Is FZnBr linear or bent?

Let ρ be the departure of the F–Zn–Br angle of FZnBr from 180°, in radians, and model the bend as motion in a whole plane with radius ρ. In cm⁻¹,

H = −0.604∇² + V, V = 6261ρ² − 517ρ⁴ + 239ρ⁶.

V was fitted to MP2/def2-TZVPP energies along a relaxed scan to ρ = 0.8 (rms error 0.6 cm⁻¹), and K = 0.604 comes from the mass-weighted length of that path's inner part; the rounded numbers define H. Its levels E(n, ℓ) have n radial nodes and angular momentum ℓ. Bound γ = 1 − 4[E(0,1) − E(0,0)]/[E(1,0) − E(0,0)], which is −1 for a harmonic linear molecule and +1 for a rigidly bent one. All claims are about this model, not about experiment.

Bounds, including derived ones, are rounded outwards (lower ones down, upper ones up). Slacks come from the printed numbers.

V is lowest at 180°, with harmonic quantum 2√(0.604·6261) = 123.0. Put t = ρ². The uncertainty relation in sector ℓ is ⟨−∇²⟩⟨t⟩ ≥ (ℓ + 1)², so a line under V(t) gives a bound. V exceeds its tangent at t = b by (−517 + 478b + 239t)(t − b)², which is nonnegative only for b ≥ 1.08. For ℓ = 0, b = 1.082 gives −0.23 + 2√(0.604·5981.6211), so E(0,0) ≥ 119.9. For ℓ = 1, b = 1.082 gives −0.23 + 4√(0.604·5981.6211), so E(0,1) ≥ 240.2. For ℓ = 2, b = 1.082 gives −0.23 + 6√(0.604·5981.6211), so E(0,2) ≥ 360.4.

From above, the radial function ρ^p exp(−kt) has ⟨tʲ⟩ = (p + 1)…(p + j)/(2k)ʲ and kinetic energy 2Kk(1 + ℓ²/p), or 2Kk at ℓ = 0. For ℓ = 0, p = 0 and k = 50.8 give kinetic energy 61.36640 and ⟨V⟩ = 61.62402 − 0.10017 + 0.00137, so E(0,0) ≤ 122.8917. For ℓ = 1, p = 1 and k = 50.8 give kinetic energy 122.73280 and ⟨V⟩ = 123.24803 − 0.30051 + 0.00547, so E(0,1) ≤ 245.6858. For ℓ = 2, p = 2 and k = 50.7 give kinetic energy 183.73680 and ⟨V⟩ = 185.23669 − 0.60339 + 0.01375, so E(0,2) ≤ 368.3839.

Barta's bound, the least local energy Hψ/ψ of a nodeless radial function, can follow the shape of V. The function exp(−46.64245t)(1 + 0.491t)^(−8.6) has local energy

(122.89 + 120.856t + 29.7541t² − 26.4201t³ + 110.059t⁴ + 57.6184t⁵)/(1 + 0.491t)²,

which dips to 122.88996 at t = 0 and 122.89018 at t = 0.14. The table gives its minimum, checked by Sturm's theorem, and each bound's slack, which is its distance to the opposite bound in the last row of the final table, relative to the zero-point energy 122.9.

ℓ | Barta's function | bound | slack | slack of the tangent | slack from above
0 | exp(−46.64245t)(1 + 0.491t)^(−8.6) | 122.8899 | 0.0014% | 2.4% | 0.00011%
1 | ρ exp(−41.56339t)(1 + 0.221t)^(−42) | 245.6849 | 0.00068% | 4.5% | 6.5×10⁻⁵%
2 | ρ² exp(−47.377t)(1 + 0.616t)^(−5.6) | 368.3802 | 0.0028% | 6.5% | 0.00025%

E(1,0) has a node, so Barta's bound does not reach it. Write V = −10.648 + 5991.17ρ² + (8.8 + 239ρ²)(ρ² − 1.1)², and replace the square of R = ρ² − 1.1 by RPR ≤ R², where P projects on N states of the oscillator in front (and likewise for ρR, with ρ times those states), as Bazley and Fox do. That lowers every level and leaves a finite matrix. With Ritz values from above, in N + 2 states:

N | E(0,0) | E(0,1) | E(0,2) | E(1,0) | γ | time
1 | [122.8852, 122.8916] | [245.671, 245.686] | [368.360, 368.384] | [353, 369] | [−1.14, −0.99] | 10 ms
2 | [122.89157, 122.89158] | [245.68571, 245.68573] | [368.38356, 368.38360] | [368.260, 368.288] | [−1.00180, −1.00156] | 10 ms
3 | [122.89157, 122.89158] | [245.68572, 245.68573] | [368.38359, 368.38360] | [368.28738, 368.28743] | [−1.00157, −1.00156] | 10 ms

So in this model FZnBr is close to the linear limit. E(1,0) − E(0,2), which is zero for an oscillator, lies in [−0.096220, −0.096160].

Gaps and ratios use the printed bounds unless stated. Intermediate decimals and uncertified values are each rounded from full precision. The verdict uses the row N = 3.